Frustrating spins 1/2 on a 13-site fragment of the kagome lattice

All 13 sites have spin s = 1/2. H = Σ J Sᵢ·Sⱼ over 18 bonds:
J = 1 on 1–2, 1–4, 3–7, 4–8, 4–9, 5–10, 6–7, 7–12, 8–12, 9–13, 10–11, 10–13
J = x on 2–4, 3–6, 5–11, 7–8, 8–9, 9–10
As x rises from 0, bound the first point x* at which the ground state's total spin changes.

Bounds are rounded outwards (lower ones down, upper ones up), and the intercepts and slopes of the states' lines are rounded up. Percentages come from the printed bounds.

Write H = A + xB. For x ≤ 0, Lieb–Mattis applies to the sublattices {1,7,8,9,10} and {2…6,11,12,13}, of spins 5×1/2 = 5/2 and 8×1/2 = 4, so S = 3/2. Let E be the lowest energy with S = 3/2, and F that of the other 6 sectors. Certified diagonalization (0.2 s) gives, at x = 0:
S | multiplets | energy ≥ | slope ⟨B⟩ ≤
1/2 | 429 | −5.067 | 1.097
3/2 | 572 | −5.136 | 1.150
5/2 | 429 | −4.298 | 1.081
7/2 | 208 | −3.328 | 0.825
9/2 | 65 | −1.342 | 1.186
The 2 sectors left out have energy ≥ 0.736.

Split B into solvable pieces, with S(…) summing spins:
  0.5 S₈·S(7,9) ≥ −0.5×(1/2)×(1 + 1) = −0.5; likewise S₉·S(8,10)
  S₂·S₄ ≥ −(1/2)×(1/2 + 1) = −0.75
  S₃·S₆ ≥ −(1/2)×(1/2 + 1) = −0.75; likewise S₅·S₁₁
  0.5 S₇·S₈ ≥ −0.5×(1/2)×(1/2 + 1) = −0.375; likewise S₉·S₁₀
Pairs in several pieces get their full J: 2×0.5 = 1 on 7–8, 8–9 (and pairs equivalent by symmetry). So B ≥ −2×0.5 − 0.75 − 2×0.75 − 2×0.375 = −4. By Weyl, F ≥ −5.067 − 4x while E's state at x = 0 gives E ≤ −5.135 + 1.15x, so x* ≥ 0.068/5.15 ≥ 0.0132.

E and F are concave, so they lie above their chords and below their states' lines ⟨A⟩ + x⟨B⟩. The spin holds while one of E's lines is under F's chords, and has changed once one of F's lines is under E's chords. A coarse scan first finds the spin changed at x = 1, so start there.
x = 1: E ≥ −4.216 with line −4.723 + 0.509x, and F ≥ −4.501 (S = 1/2) with line −1.475 − 3.024x.
  −5.135 + 1.15x minus F's chord is −0.068 at 0 and 0.516 at 1, so x* ≥ 1×0.068/0.584 ≥ 0.11.
  −1.475 − 3.024x minus E's chord is 3.661 at 0 and −0.283 at 1, so x* ≤ 1×3.661/3.944 ≤ 0.93.
x = 0.5: E ≥ −4.604 with line −5.081 + 0.957x, and F ≥ −4.561 (S = 1/2) with line −5.014 + 0.908x.
  [0, 0.5] is safe: at worst, where two of E's lines meet at 0.054/0.193, −4.813 < −4.784.
  −5.081 + 0.957x minus F's chord is −0.0415 at 0.5 and 0.377 at 1, so x* ≥ 0.5 + 0.5×0.0415/0.4185 ≥ 0.54.
x = 0.7: E ≥ −4.424 with line −5.006 + 0.833x, and F ≥ −4.417 (S = 1/2) with line −4.342 − 0.106x.
  [0.5, 0.7] is safe: at worst, at 0.7, −4.422 < −4.417.
  −5.006 + 0.833x minus F's chord is −0.0059 at 0.7 and 0.328 at 1, so x* ≥ 0.7 + 0.3×0.0059/0.3339 ≥ 0.7053.
  −4.342 − 0.106x minus E's chord is 0.0078 at 0.7 and −0.232 at 1, so x* ≤ 0.7 + 0.3×0.0078/0.2398 ≤ 0.7098.
x = 0.712: E ≥ −4.4139 with line −5.0002 + 0.8236x, and F ≥ −4.4182 (S = 1/2) with line −4.3346 − 0.1172x.
  −5.0002 + 0.8236x minus F's chord is −0.00668 at 0.7 and 0.0044032 at 0.712, so x* ≥ 0.7 + 0.012×0.00668/0.0110832 ≥ 0.7072.
  −4.3346 − 0.1172x minus E's chord is 0.00736 at 0.7 and −0.0041464 at 0.712, so x* ≤ 0.7 + 0.012×0.00736/0.0115064 ≤ 0.7077.

So 0.7072 ≤ x* ≤ 0.7077. The width is 0.071% of the lower end, and Weyl's bound reached 1.9% of that end. To first order in x, S = 1/2 would cross at (−5.067 + 5.136)/(1.15 − 1.097) ≈ 1.30. Classical spins start to cant near 0.500. Further diagonalization finds a ground state with S = 1/2 at x = 0.71, 1, 1.5, 2, 3, 5 and 10.